Spin-polarized electrons in the n = 0 Landau level at ν = 1/2 with Thomas–Fermi repulsion: bounds in the thermodynamic limit

Spin-polarized electrons are restricted to the n = 0 Landau level of the infinite plane, at filling ν = 1/2. In units of the magnetic length ℓ and e²/ℓ, the potential's Fourier transform is 2πf(q)/q with f = q/(1/2 + q), the level's form factor is F(q) exp(−q²/4) with F = 1, and a uniform background cancels the q = 0 term. Bound e, the least energy per particle of a translation-invariant state.

Bounds are rounded outwards (lower ones down, upper ones up). Gaps come from the printed numbers.

A full level has the exchange energy −X, with X = ½∫ f F² exp(−q²/2) dq ≈ 0.33094 (rounded up), and uniform Hartree–Fock has e₀ = −νX ≈ −0.1655. Fourier components b_G of the local filling add Σ b_G² U(G)/(2ν), where U is the direct minus the exchange potential. These periodic states (the crystals are triangular), averaged over translations, bound e from above. Each shows its first shells with |b_G| > 0.002, with U at the unrounded G, and r collects the other shells and the rounding.
Stripes of wave number 1.6, G ≈ 1.60, 4.80, 8.00: e₀ + 1·[2·0.318²·(−0.161) + 2·0.106²·(−0.022) + 2·0.064²·(−0.006) + r] ≤ −0.198, with r ≈ 5×10⁻⁵.
Electron crystal, G ≈ 1.90, 3.30, 5.04: e₀ + 1·[6·0.199²·(−0.151) + 6·0.043²·(−0.057) + 12·0.005²·(−0.020) + r] ≤ −0.2020, with r ≈ 3×10⁻⁶.
Two-electron bubbles, G ≈ 1.35, 2.33, 2.69: e₀ + 1·[6·0.173²·(−0.147) + 6·0.045²·(−0.118) + 6·0.068²·(−0.091) + r] ≤ −0.197, with r ≈ −0.0014.
Three-electron bubbles, G ≈ 1.10, 1.90, 2.20: e₀ + 1·[6·0.169²·(−0.100) + 6·0.053²·(−0.151) + 6·0.066²·(−0.129) + r] ≤ −0.189, with r ≈ −0.001.

The pair projector on relative angular momentum m has the Fourier transform 4π L_m(q²) exp(−q²/2), with Laguerre's L_m. A positive-definite interaction costs at least its Hartree energy less its self-energy, which for that projector is ν − (−1)^m per particle. Pairs with even m don't occur, so their energies can be changed freely, and the others can be lowered. So add any pair energies w_m with w_m ≤ 0 for odd m and P(q) = f F² + 2q Σ w_m L_m(q²) ≥ 0 for q ≥ 0. Then e ≥ −X − (1/2) Σ_even w_m + (3/2) Σ_odd w_m.
With w₀, …, w₂ = −0.21, 0, 0.01, Σ w_m L_m(x) = −0.2 − 0.02 x + 0.01 x²/2!, at x = q². An exact root count shows P ≥ 0, with a local minimum of 0 at q ≈ 2.00. So e ≥ −0.33094 + (−1/2)·(−0.2) + (3/2)·0 ≥ −0.2310.
With w₀, …, w₈ = −0.2248, 0, 0.0132, 0, 0.0059, 0, −0.0024, −0.0011, 0, Σ w_m L_m(x) = −0.2092 − 0.0279 x − 0.0105 x²/2! + 0.0629 x³/3! − 0.0686 x⁴/4! + 0.0375 x⁵/5! − 0.0101 x⁶/6! + 0.0011 x⁷/7!, at x = q². An exact root count shows P ≥ 0, with local minima of 8.0×10⁻⁵ at q ≈ 1.88, 0.0018 at q ≈ 2.41 and 13 at q ≈ 4.90. So e ≥ −0.33094 + (−1/2)·(−0.2081) + (3/2)·(−0.0011) ≥ −0.2286.

The table gives the best such bound, with w_m to six places, as more m are used, so its rows are separate certificates that can beat the more coarsely rounded working above. It also describes the dual optimum (uncertified): the rings where P = 0, which carry all its structure factor, and its pairs per particle in each channel, which would be 1 without correlations.
m ≤ | e ≥ | gap | first rings, q | pairs, m = 1, 3, … | time
0 | −0.3310 | 353% | – | – | 90 ms
2 | −0.2310 | 79% | 2.00 | 3×10⁻⁸ | 0.3 s
4 | −0.2310 | 79% | 2.00 | 2×10⁻⁶, 2.67 | 0.2 s
6 | −0.2310 | 79% | 2.00 | 2×10⁻⁶, 2.67, 1.07 | 0.2 s
8 | −0.2285 | 73% | 1.88, 2.42, 4.92 | 0.08, 2.33, 0.81, 0 | 0.3 s
12 | −0.2284 | 72% | 1.87, 2.39, 4.83 | 0.08, 2.32, 0.79, 0 | 0.3 s
20 | −0.2284 | 72% | 1.87, 2.39, 4.82 | 0.08, 2.32, 0.78, 0 | 0.3 s
32 | −0.2283 | 72% | 1.86, 2.34, 4.81 | 0.08, 2.33, 0.74, 0.01 | 0.6 s
So −0.2283 ≤ e ≤ −0.2020, with the lower bound from the row m ≤ 32, whose own certificate isn't printed. Gaps are shares of e₀ − (−0.2020) = 0.0365, and include the trial state's error.

Other fillings, with m ≤ 20:
ν | e ≥ | e ≤ | best state tried
1/6 | −0.1049 | −0.1018 | electron crystal
1/4 | −0.1428 | −0.1350 | electron crystal
1/3 | −0.1755 | −0.1609 | electron crystal
2/5 | −0.1984 | −0.1784 | electron crystal